Testing a 2-RDM bound against second-order perturbation theory: one C=C bond and one C–C σ bond of the molecule CC=C(C)S

The molecule C₄H₈S (SMILES CC=C(C)S, with its heavy atoms numbered from the left). Bond lengths in Å: C1–C2 1.49; C2–C3 1.33. We keep 6 electrons in 6 localized RHF/6-31G orbitals, and freeze the other 42. Filled in the mean field: 1 = σ(C2–C3), 2 = σ(C1–C2), 3 = π(C2–C3). Empty: 4 = π*(C2–C3), 5 = σ*(C1–C2), 6 = σ*(C2–C3).

H = Σ h_pq E_pq + ½ Σ (pq|rs)(E_pq E_rs − δ_qr E_ps), where E_pq = a_p†a_q + b_p†b_q, and a and b annihilate up and down electrons. Our bounds are for this finite model, defined by these rounded integrals, with h_pq = h_qp, (pq|rs) = (qp|rs) = (rs|pq) and all others zero. Repulsion integrals under 8 were replaced by their mean field. All energies are in millihartree.
h11 = −3431, h22 = −2959, h33 = −2543, h44 = −2281, h55 = −1991, h66 = −2124, h12 = −119, h15 = 24, h16 = −161, h25 = 348, h26 = −60, h34 = −199, h56 = 50
(11|11) = 760, (11|22) = 406, (11|33) = 519, (11|44) = 518, (11|55) = 418, (11|66) = 688, (22|22) = 696, (22|33) = 369, (22|44) = 392, (22|55) = 639, (22|66) = 425, (33|33) = 458, (33|44) = 465, (33|55) = 367, (33|66) = 505, (44|44) = 495, (44|55) = 392, (44|66) = 527, (55|55) = 635, (55|66) = 437, (66|66) = 678
(12|12) = 14, (13|13) = 65, (14|14) = 25, (15|15) = 19, (16|16) = 146, (23|23) = 18, (24|24) = 21, (25|25) = 153, (26|26) = 19, (34|34) = 138, (35|35) = 13, (36|36) = 28, (45|45) = 20, (46|46) = 42, (56|56) = 24
(11|15) = 14, (11|25) = −105, (11|26) = 29, (22|12) = 16, (22|15) = −28, (22|16) = 86, (22|25) = −12, (22|26) = −8, (22|34) = 109, (33|25) = −77, (33|26) = 15, (44|25) = −87, (44|26) = 12, (55|12) = 11, (55|15) = −21, (55|16) = 92, (55|26) = −9, (55|34) = 106, (66|15) = 12, (66|25) = −112, (66|26) = 20
(12|15) = −14, (12|16) = 12, (12|25) = −9, (12|26) = 11, (12|34) = 9, (12|56) = −14, (13|23) = 12, (13|24) = 17, (13|35) = −8, (13|45) = −14, (13|46) = 48, (14|23) = 9, (14|36) = 26, (15|26) = −11, (15|56) = 17, (16|25) = −39, (16|26) = −9, (16|34) = 109, (16|56) = 11, (23|24) = 19, (23|35) = −13, (23|36) = 8, (23|45) = −17, (23|46) = 9, (24|35) = −15, (24|45) = −19, (24|46) = 12, (25|34) = −38, (25|56) = −9, (26|34) = −11, (26|56) = −19, (34|56) = 10, (35|45) = 15, (45|46) = −10

To see why a bound on the energy E of the lowest singlet is loose, we weaken the correlation. Let F = Σ ε_p n_p, where ε is the diagonal of the Fock matrix, and replace H by F + λ(H − F). Does the bound get the energy right to second order in λ, and which conditions make it do so? The variational 2-RDM (two-electron reduced density matrix) lower bound, or bootstrap, is a semidefinite program. Its unknowns are the one- and two-body moments (expectation values), and it minimizes ⟨H⟩ under conditions that the true state meets. The moments that it finds, the minimizer, need not be those of any state. They can be taken real, and averaged over spin rotations and the changes of orbitals' signs that leave H unchanged. We start with the sum rules ⟨N⟩ = 6, ⟨E_pq N⟩ = 6⟨E_pq⟩ and ⟨S²⟩ = 0, and with ⟨O†O⟩ ≥ 0 for every O that removes two electrons (the P condition), adds two (Q) or moves one (G). At each step we try further conditions, shortlist them by their results, and from that list keep the cheapest that gains at least two thirds as much as the best, as λ → 0 when we aim at weak coupling and otherwise at λ = 1. But if we aim at weak coupling and some get the second order right, we keep the cheapest of those.

For orbital 1, say, α1 = a1†a1, β1 = b1†b1, α1′ = 1 − α1, n1 = E11, m1 = 2 − n1, S1 is its spin, and z1, s1 and d1 project on zero, single and double occupation. A configuration lists the number of electrons in each orbital. The upper bound comes from a trial state, here the lowest singlet eigenvector, at −11034.949. Its main configurations, with their weights rounded down, are 222000 95.4%, 220200 2.5%, 121101 0.76%, 202020 0.59%, 022002 0.24%, 211110 0.15%. Numbers are computed in floating point unless they are called proved. Proved bounds are rounded outwards. Unproved energies and gains can be off by 1 in their last digit, as we round them so that they add up. Working uses the printed numbers, an expectation value given without working uses the unrounded moments, and a 0 may be a small number rounded.

The ε_p = h_pp + Σ_i [2(pp|ii) − (pi|pi)], summed over filled i, are −900, −745, −392, 285, 672 and 919. The mean-field determinant has ⟨H⟩ = −10970.
Second-order perturbation theory lowers the energy by λ² times the sum over excitations of a squared matrix element divided by the rise in F. That is 4(26² − 26·109 + 109²)/2496 ≈ 15.58 for 13→46, 138²/1354 ≈ 14.06 for 33→44, 153²/2834 ≈ 8.26 for 22→55, 146²/3638 ≈ 5.86 for 11→66, 4(15² − (−15)·(−38) + 38²)/2094 ≈ 2.10 for 23→45, 4(11² − (−11)·(−39) + 39²)/3236 ≈ 1.50 for 12→56, 28²/2622 ≈ 0.30 for 33→66, 25²/2370 ≈ 0.26 for 11→44 and 0.77 for the rest, which add up to 48.69.

At λ = 1, ½ and ¼, the lowest singlet's energy less the determinant's, divided by λ², is −64.949, −55.243 and −51.702. The gaps that P, Q and G leave, divided by λ², are 3.794, 2.213 and 1.773. Their limit as λ → 0 comes from another semidefinite program, for the first- and second-order changes in the moments, and is 1.506. It isn't zero, so P, Q and G get even the second-order energy wrong.

Step 1. We aim at weak coupling, and look at λ = ¼, with the lowest eigenvector there as the trial state. We show a few of the moments, rounded, in units of 10⁻⁶. We mostly pick ones that differ a lot from the trial state's, or that a test below depends on.
moment | meaning | trial state | minimizer
d5 | σ*(C1–C2) doubly occupied | 218 | 261
z2 | σ(C1–C2) empty | 222 | 269
m1m2 | holes in σ(C2–C3) times holes in σ(C1–C2) | 31 | 530
m1n5 | holes in σ(C2–C3) times electrons in σ*(C1–C2) | 39 | 542
S1·S5 | spin correlation of σ(C2–C3) and σ*(C1–C2) | 6 | 72
E52² | a pair from σ(C1–C2) to σ*(C1–C2) | −29230 | −31377
E32E54 | electrons from σ(C1–C2) to π(C2–C3) and from π*(C2–C3) to σ*(C1–C2) | 691 | 922
Against the trial state, the minimizer changes the terms of H that move no electrons by +0.119. Among the others, it saves most on moving a pair from σ(C1–C2) to σ*(C1–C2) (−0.082), then two electrons from σ(C2–C3) and π(C2–C3) to π*(C2–C3) and σ*(C2–C3) (−0.071).
With K = n4 + n5 + n6 electrons excited, ⟨K(K − 1)⟩/⟨K⟩ would be 1 for double excitations alone. It is 1.00 in the trial state and 1.52 in the minimizer, whose excitations come in larger bunches.

To leading order, a double excitation's probability is the square of its amplitude, the moment that moves two electrons from given filled to given empty spin orbitals. So the sum of those squares, divided by half the number of excited electrons, should be at most 1 to that order. It is 0.999 in the trial state and 1.039 in the minimizer, which gets more amplitude than it pays for in excited electrons.

To find the numbered tests, we scan thousands of simple inequalities at the minimizer, and pick a few that it breaks, favouring short ones with a large estimated gain.

(1) The spin of σ(C2–C3) can couple to σ*(C1–C2) only while that holds one electron, and S1·S5 is −¾ in a singlet and ¼ in a triplet. So S1·S5 ≤ ¼ s5.
⟨¼ s5 − S1·S5⟩ = ¼(57) − 72 ≈ −58, which is impossible. The trial state gives 17.7. Mixing in 58/75.7 ≈ 77% of the trial state would repair it, so alone it can close at most that much of the gap.

Erdahl's T2 condition is ⟨O†O + OO†⟩ ≥ 0 for any sum O of products of a creator followed by two annihilators. The three-body terms cancel.
(2) This tests the amplitude for moving two electrons from σ(C1–C2) and π*(C2–C3) to π(C2–C3) and σ*(C1–C2) with the T2 operators u = b2†a2a5 and v = b3†a2a4, writing (u,v) for ⟨u†v + vu†⟩.
(u,u) = ⟨α2β2′α5 + α2′β2α5′⟩ = ⟨α2′ − α2′β2′ − α2′α5 + β2′α5⟩ = 293 − 269 − 289 + 265 = 0
(v,v) = ⟨α2β3′α4 + α2′β3α4′⟩ = ⟨α2′ − α2′β3′ − α2′α4 + β3′α4⟩ = 293 − 86 − 86 + 839 = 960
(u,v) = ⟨−a5†b3†b2a4⟩ = −179
For O = 7u + v, (O,O) = 49(0) + 960 + 14(−179) = −1546, which is impossible. The trial state gives 435.

T1 is like T2, but for products of three annihilators. T2′ extends T2 by letting each of its two squares add its own single annihilators, on any of the same orbitals, to O. Three sets in braces give the orbitals for each of O's three factors. Doublet or quartet limits O to that spin. We can ask that a few orbitals have a positive reduced density matrix, with only the electron numbers and spins that the other orbitals can complete. Its higher moments are new unknowns, shared with any other condition on those orbitals.
A condition's cost is its number of Lagrange multipliers: one for an equation or inequality, and r(r + 1)/2 for each spin block with r rows, which makes 2034 for P, Q and G.
Several candidates are chosen in advance, with each factor on all the filled or all the empty orbitals. They include two blocks of T2′ that we already expect, together, to get the second order right. To search for good orbitals for another condition, we estimate the gains of many choices at the λ that we look at, solve with up to three of the most promising, and list the best at that λ. Other candidates may just take the orbitals of a numbered test. In all we solve with 18 conditions, and list 13.
condition | cost | gap/λ² at 1 | at ½ | at ¼ | as λ → 0
(1) alone | 1 | 3.785 | 2.205 | 1.768 | 1.505
(2) with any coefficients | 3 | 3.409 | 1.930 | 1.547 | 1.325
quartet T1 | 210 | 3.553 | 2.091 | 1.681 | 1.420
density matrices of {1,2,5}, {1,2,6}, {1,4,5} and {2,4,5} | 420 | 2.944 | 1.621 | 1.303 | 1.128
T1 on {1,2,3}{1,2,3}{4,5,6} | 423 | 1.735 | 0.568 | 0.339 | 0.258
T2 on {1,2,3}†{4,5,6}{4,5,6} | 423 | 3.794 | 2.213 | 1.773 | 1.506
T2′ on {1,2,3}†{4,5,6}{4,5,6} | 825 | 2.660 | 1.168 | 0.773 | 0.539
T2′ on {4,5,6}†{1,2,3}{1,2,3} | 825 | 2.286 | 1.047 | 0.708 | 0.500
density matrix of {1,2,5,6} | 860 | 2.173 | 1.064 | 0.792 | 0.638
T2′ on {1,2,5}†{5,6}{1,2,6} | 981 | 2.843 | 1.479 | 1.143 | 0.946
T1 on {2,6}{1,4,5}{1,2,3,4,5,6} | 1023 | 2.226 | 1.179 | 0.947 | 0.841
T2′ on {1,2,3}†{4,5,6}{4,5,6} plus T2′ on {4,5,6}†{1,2,3}{1,2,3} | 1650 | 1.830 | 0.575 | 0.239 | 0.000
T2 on {4,5,6}†{1,2,3}{4,5,6} | 1863 | 2.032 | 1.038 | 0.786 | 0.639
The cheapest that gets the second order right, to these digits, is T2′ on {1,2,3}†{4,5,6}{4,5,6} plus T2′ on {4,5,6}†{1,2,3}{1,2,3}. We keep T2′ on {1,2,3}†{4,5,6}{4,5,6} plus T2′ on {4,5,6}†{1,2,3}{1,2,3}.

Step 2. We aim at full strength, and look at λ = 1. The unit is now 10⁻⁴.
moment | meaning | trial state | minimizer
d6 | σ*(C2–C3) doubly occupied | 30 | 38
m1m2 | holes in σ(C2–C3) times holes in σ(C1–C2) | 9 | 120
m1n5 | holes in σ(C2–C3) times electrons in σ*(C1–C2) | 10 | 110
S1·S5 | spin correlation of σ(C2–C3) and σ*(C1–C2) | 1 | 13
E43² | a pair from π(C2–C3) to π*(C2–C3) | −3189 | −3256
Against the trial state, the minimizer changes the terms of H that move no electrons by +3.40. Among the others, it saves most on moving a pair from π(C2–C3) to π*(C2–C3) (−0.92), then two electrons from σ(C2–C3) and π(C2–C3) to π*(C2–C3) and σ*(C2–C3) (−0.86), then a pair from σ(C2–C3) to σ*(C2–C3) (−0.59).
⟨K(K − 1)⟩/⟨K⟩ is 1.42, against 1.05 in the trial state.

(3) W = S4·S5 − 2 S1·S5 vanishes unless σ*(C1–C2) has an unpaired electron. If only orbital 4 has one too, W ≥ −¾, and if only 1 has, W ≥ −½. If both have, W is −¼ in the quartet and ¼ ± ½√7 in the doublets. So, rounding down, W ≥ −(9/8) s5.
⟨(9/8) s5 + S4·S5 − 2 S1·S5⟩ = (9/8)(10) + (−9) − 2(13) = −23.75, which is impossible. The trial state gives 10.2.

(4) The spin of σ*(C2–C3) can't pair fully with σ(C2–C3) and π*(C2–C3) at once. They have spin j ≤ 1, and its product with a spin ½ is at least −(j + 1)/2. So S6·(S1 + S4) ≥ −s6.
⟨s6 + S1·S6 + S4·S6⟩ = 79 + (−47) + (−43) = −11, which is impossible. The trial state gives 4.6.

Braces limit O to some orbitals. Three-positivity is ⟨O†O⟩ ≥ 0 for every O with terms of degree one and three, with the three-body moments as new unknowns.
We solve with 13 conditions, and list 8.
condition | cost | gap/λ² at 1 | at ½ | at ¼ | as λ → 0
density matrix of {1,4,5} | 105 | 1.766 | 0.565 | 0.236 | 0.000
density matrix of {1,4,6} | 105 | 1.760 | 0.563 | 0.234 | 0.000
T1 on {1,2,3}{1,2,3}{4,5,6} | 423 | 1.278 | 0.312 | 0.107 | 0.000
density matrix of {1,2,5,6} | 860 | 1.209 | 0.370 | 0.152 | 0.000
T1 on {2,3,4,5,6} | 875 | 1.244 | 0.364 | 0.144 | 0.000
three-positivity on {1,2,5} | 1094 | 1.626 | 0.487 | 0.200 | 0.000
T2 on {4,5,6}†{1,2,3}{4,5,6} | 1863 | 1.356 | 0.368 | 0.134 | 0.000
T2 on {1,2,3}†{1,2,3}{4,5,6} | 1863 | 1.399 | 0.351 | 0.120 | 0.000
We keep T1 on {1,2,3}{1,2,3}{4,5,6}.

Step 3. We aim at full strength, and look at λ = 1.
moment | meaning | trial state | minimizer
d5 | σ*(C1–C2) doubly occupied | 63 | 69
m1m2 | holes in σ(C2–C3) times holes in σ(C1–C2) | 9 | 75
m1n5 | holes in σ(C2–C3) times electrons in σ*(C1–C2) | 10 | 72
m3n4 | holes in π(C2–C3) times electrons in π*(C2–C3) | 1151 | 1207
E43² | a pair from π(C2–C3) to π*(C2–C3) | −3189 | −3249
Against the trial state, the minimizer changes the terms of H that move no electrons by +2.80. Among the others, it saves most on moving a pair from π(C2–C3) to π*(C2–C3) (−0.83), then two electrons from σ(C2–C3) and π(C2–C3) to π*(C2–C3) and σ*(C2–C3) (−0.70), then two electrons from σ(C1–C2) and π(C2–C3) to π*(C2–C3) and σ*(C1–C2) (−0.53).
⟨K(K − 1)⟩/⟨K⟩ is 1.30, against 1.05 in the trial state.

(5) This tests the amplitude for moving an electron from σ(C1–C2) to σ*(C2–C3) with the T1 operators u = b2a3a4, v = b3a4a6 and w = a3b3a5.
(u,u) = ⟨β2α3α4 + β2′α3′α4′⟩ = ⟨α4 + β2′α3′ − β2′α4 − α3′α4⟩ = 328 + 23 − 24 − 316 = 11
(v,v) = ⟨β3α4α6 + β3′α4′α6′⟩ = ⟨β3′ − β3′α4 − β3′α6 + α4α6⟩ = 327 − 287 − 32 + 13 = 21
(w,w) = ⟨α3β3α5 + α3′β3′α5′⟩ = ⟨α5 + α3′β3′ − α3′α5 − β3′α5⟩ = 77 + 280 − 18 − 19 = 320
(u,v) = ⟨−a6†b3†b2a3⟩ = 17
(u,w) = ⟨−a5†b3†b2a4⟩ = −49
(v,w) = ⟨−a4†a6†a5a3⟩ = 3
For O = 7u − 4v + w, (O,O) = 49(11) + 16(21) + 320 − 56(17) + 14(−49) − 8(3) = −467, which is impossible. The trial state gives 678.

(6) This tests the amplitude for moving two electrons from σ(C1–C2) and π*(C2–C3) to π(C2–C3) and σ*(C1–C2) with the T2 operators u = b5†a2a5, v = b2†a2a5 and w = b4†a3a5.
(u,u) = ⟨α2α5β5′ + α2′α5′β5⟩ = ⟨α5 − α2′α5 + α2′β5 − α5β5⟩ = 77 − 73 + 69 − 69 = 4
(v,v) = ⟨α2β2′α5 + α2′β2α5′⟩ = ⟨α2′ − α2′β2′ − α2′α5 + β2′α5⟩ = 79 − 68 − 73 + 69 = 7
(w,w) = ⟨α3β4′α5 + α3′β4α5′⟩ = ⟨α5 + α3′β4 − α3′α5 − β4α5⟩ = 77 + 287 − 18 − 24 = 322
(u,v) = ⟨b5†b2α2′ − b5†b2α5⟩ = 0 − (−2) = 2
(u,w) = ⟨−a3†b5†b4a2⟩ = −49
(v,w) = ⟨−a2†b4†b2a3⟩ = 3
For O = 6u − 2v + w, (O,O) = 36(4) + 4(7) + 322 − 24(2) + 12(−49) − 4(3) = −154, which is impossible. The trial state gives 99.

We solve with 8 conditions, and list 7.
condition | cost | gap/λ² at 1 | at ½ | at ¼ | as λ → 0
(5) with any coefficients | 6 | 1.267 | 0.312 | 0.107 | 0.000
T1 on {1,2,3}{4,5,6}{4,5,6} | 423 | 1.186 | 0.297 | 0.100 | 0.000
density matrices of {1,2,5,6} and {2,3,4,5} | 1720 | 0.598 | 0.111 | 0.027 | 0.000
T2 on {4,5,6}†{1,2,3}{4,5,6} | 1863 | 1.159 | 0.289 | 0.096 | 0.000
T2 on {2,3,4,5} | 2380 | 1.111 | 0.277 | 0.093 | 0.000
T2 on {1,2,5,6} | 2380 | 1.059 | 0.263 | 0.090 | 0.000
all of T1 | 2695 | 0.435 | 0.098 | 0.031 | 0.000
We keep the density matrices of {1,2,5,6} and {2,3,4,5}.

Step 4. We aim at full strength, and look at λ = 1.
moment | meaning | trial state | minimizer
d4 | π*(C2–C3) doubly occupied | 267 | 277
n4 | electrons in π*(C2–C3) | 628 | 642
m3n4 | holes in π(C2–C3) times electrons in π*(C2–C3) | 1151 | 1183
E43² | a pair from π(C2–C3) to π*(C2–C3) | −3189 | −3221
E41E63 | electrons from σ(C2–C3) to π*(C2–C3) and from π(C2–C3) to σ*(C2–C3) | 111 | 141
Against the trial state, the minimizer changes the terms of H that move no electrons by +1.35. Among the others, it saves most on moving a pair from π(C2–C3) to π*(C2–C3) (−0.44), then two electrons from σ(C2–C3) and π(C2–C3) to π*(C2–C3) and σ*(C2–C3) (−0.38), then a pair from σ(C2–C3) to σ*(C2–C3) (−0.32).

We solve with 6 conditions, and list 5.
condition | cost | gap/λ² at 1 | at ½ | at ¼ | as λ → 0
T1 on {1,2,3}{4,5,6}{4,5,6} | 423 | 0.589 | 0.108 | 0.026 | 0.000
density matrix of {1,3,4,6} | 860 | 0.532 | 0.087 | 0.018 | 0.000
T2 on {4,5,6}†{1,2,3}{4,5,6} | 1863 | 0.561 | 0.107 | 0.026 | 0.000
all of T1 | 2695 | 0.349 | 0.067 | 0.016 | 0.000
quartet T2 | 4095 | 0.335 | 0.063 | 0.016 | 0.000
We keep all of T1.

At λ = 1 the gap is now 0.349, and the error in the second-order energy has gone from 1.506 to 0.000. Leaving out each addition in turn would lose 0.216, 0.000, 0.086 and 0.249 at λ = 1. For comparison, P, Q and G would leave 0.685 with all of T1 at a cost of 2695, or 0.083 with all of T2′ at a cost of 30201.

For the conditions that we kept, the Lagrange multipliers write H as a constant plus terms with nonnegative expectation values (a sum-of-squares certificate, too long to print). Rounding them and the trial state, checking in exact arithmetic and rounding the result outwards proves −11035.298 ≤ E ≤ −11034.948.
Evaluating the certificate in the trial state shows where the remaining gap is, rounded so as to add up: 0.003 in P, 0.010 in Q, 0.189 in G, 0.025 in T2′ on {1,2,3}†{4,5,6}{4,5,6} plus T2′ on {4,5,6}†{1,2,3}{1,2,3}, 0.029 in the density matrices of {1,2,5,6} and {2,3,4,5} and 0.093 in all of T1. The other condition has under 0.001.